A moment hierarchy for spins 1/2 on a polyhedron of 12 triangles and 12 quadrilaterals

All 20 sites have spin s = 1/2. H = Σ J Sᵢ·Sⱼ over 42 bonds:
J = 1 on the path 1–2–…–20, 1–4, 1–10, 2–4, 2–7, 2–11, 3–6, 4–6, 4–10, 5–10, 6–9, 7–16, 8–13, 8–17, 9–12, 11–16, 12–15, 13–18, 13–19, 14–19, 15–19, 15–20, 17–19, 17–20
It has 1,048,576 states and 12 site symmetries. Enclose its ground-state energy E₀.

Bounds are rounded outwards (lower ones down, upper ones up). Gaps and percentages come from the printed bounds.

Luttinger–Tisza. As a matrix, J + diag(μ) ⪰ 0 for μ = 2 on {1,3,5,14,18,20}, 4 on {2,6…13,15,16,17} and 1.5 on {4,19}. Then H + ½Σ μSᵢ² is a sum of squares, and E₀ ≥ −½Σ μ s(s+1) = −½(6×2×0.75 + 12×4×0.75 + 2×1.5×0.75) ≥ −23.625. With s² instead, unentangled states have ⟨H⟩ ≥ −7.875.

Or split H into solvable pieces and their symmetry images, and add up the minima. S(A) sums the spins on the sites A:
  0.5 S₂·S(1,3,7,11) ≥ −0.5×(1/2)×(2 + 1) = −0.75 [6 images]
  0.5 S₇·S(2,6,8,16) ≥ −0.5×(1/2)×(2 + 1) = −0.75 [6 images]
  0.25 S(1,2,4)² ≥ 0.25×(1/2)×(3/2) = 0.1875 [12 images]
Pairs in several pieces get their full J: 2×0.5 = 1 on 1–2, 1–4, 2–4, 2–7, 7–8 (and pairs equivalent by symmetry). Subtract the squares' s(s+1) terms, 9×0.75 = 6.75. So E₀ ≥ −6×0.75 − 6×0.75 + 12×0.1875 − 6.75 = −13.5. Luttinger–Tisza's optimum would make 0.5 S₇·S(2,6,8,16) ≈ −1.50, below its minimum.

Singlets on 1–10, 2–11, 3–6, 4–5, 7–16, 8–13, 9–12, 14–19, 15–20, 17–18 give E₀ ≤ −10×0.75 = −7.5.

Matrix-product states of spin 0 keeping 10, 30 and 100 multiplets (1 s) certify E₀ ≤ −11.755, −11.757 and −11.757. From below, minimize ⟨H⟩ over moments that obey ⟨O†O⟩ ≥ 0 for O in a growing span of operators, and two commutator conditions that any ground state meets. Quadratics are Sᵢ·Sⱼ, Sᵢ×Sⱼ and the symmetric traceless tensors SᵢᵃSⱼᵇ. Gaps are relative to the best trial energy, −11.757:
  the identity and the 20 spins, which is Luttinger–Tisza with the best μ (28 moments, <0.1 s): E₀ ≥ −23.625, gap 101%
  + quadratics on the 42 bonds (230 moments, 0.1 s): E₀ ≥ −12.362, gap 5.1%
  + quadratics on 108 pairs within distance 2 (993 moments, 1 s): E₀ ≥ −12.060, gap 2.6%
  + quadratics on all 190 pairs (1390 moments, 5 s): E₀ ≥ −11.991, gap 2.0%
  + ⟨[H, Sᵢ·Sⱼ×Sₖ]⟩ = 0 (1390 moments, 7 s): E₀ ≥ −11.963, gap 1.8%
  + ⟨[O†, [H, O]]⟩ ≥ 0 (1390 moments, 22 s): E₀ ≥ −11.895, gap 1.2%
So −0.5948 ≤ E₀/20 ≤ −0.5878. Entanglement gains at least −7.875 + 11.757 = 3.882, and the enclosure's width, 0.138, is 3.6% of that.

The quadratics gain 11.634 in reaching −11.991. That bound falls to −12.087 (under 1% of the gain lost) without Sᵢ·Sⱼ, falls to −12.059 (under 1% of the gain lost) without Sᵢ×Sⱼ and falls to −11.996 (under 1% of the gain lost) without the tensors.

Uncertified mean ⟨Sᵢ·Sⱼ⟩ in the last relaxation (trial state in brackets), for 78 of the 190 pairs:
  distance 1: −0.346 (−0.346) on 12 pairs like 1–2, −0.379 (−0.401) on 6 pairs like 1–4, 0.107 (0.144) on 6 pairs like 2–4, −0.332 (−0.331) on 12 pairs like 2–7, −0.355 (−0.347) on 6 pairs like 7–8
  distance 2: 0.215 (0.219) on 6 pairs like 1–3, −0.147 (−0.162) on 6 pairs like 1–6
  distance 3: −0.143 (−0.152) on 6 pairs like 1–8
  distance 4: 0.108 (0.114) on 12 pairs like 1–13
  distance 5: −0.121 (−0.111) on 6 pairs like 1–14
The pieces' gap of 15% arises as the trial state's unrounded correlations give 0.5 S₂·S(1,3,7,11) ≈ −0.68 against −0.75, 0.5 S₇·S(2,6,8,16) ≈ −0.68 against −0.75 and 0.25 S(1,2,4)² ≈ 0.26 against 0.1875.

With ⟨H⟩ at most the trial energy, quadratics and commutators certify that in any ground state ⟨Sᵢ·Sⱼ⟩, averaged over the 6 pairs like 2–4, is in [−0.082, 0.181], which leaves its sign open. Likewise S(S+1) ≤ 1.7, so the total spin is 0.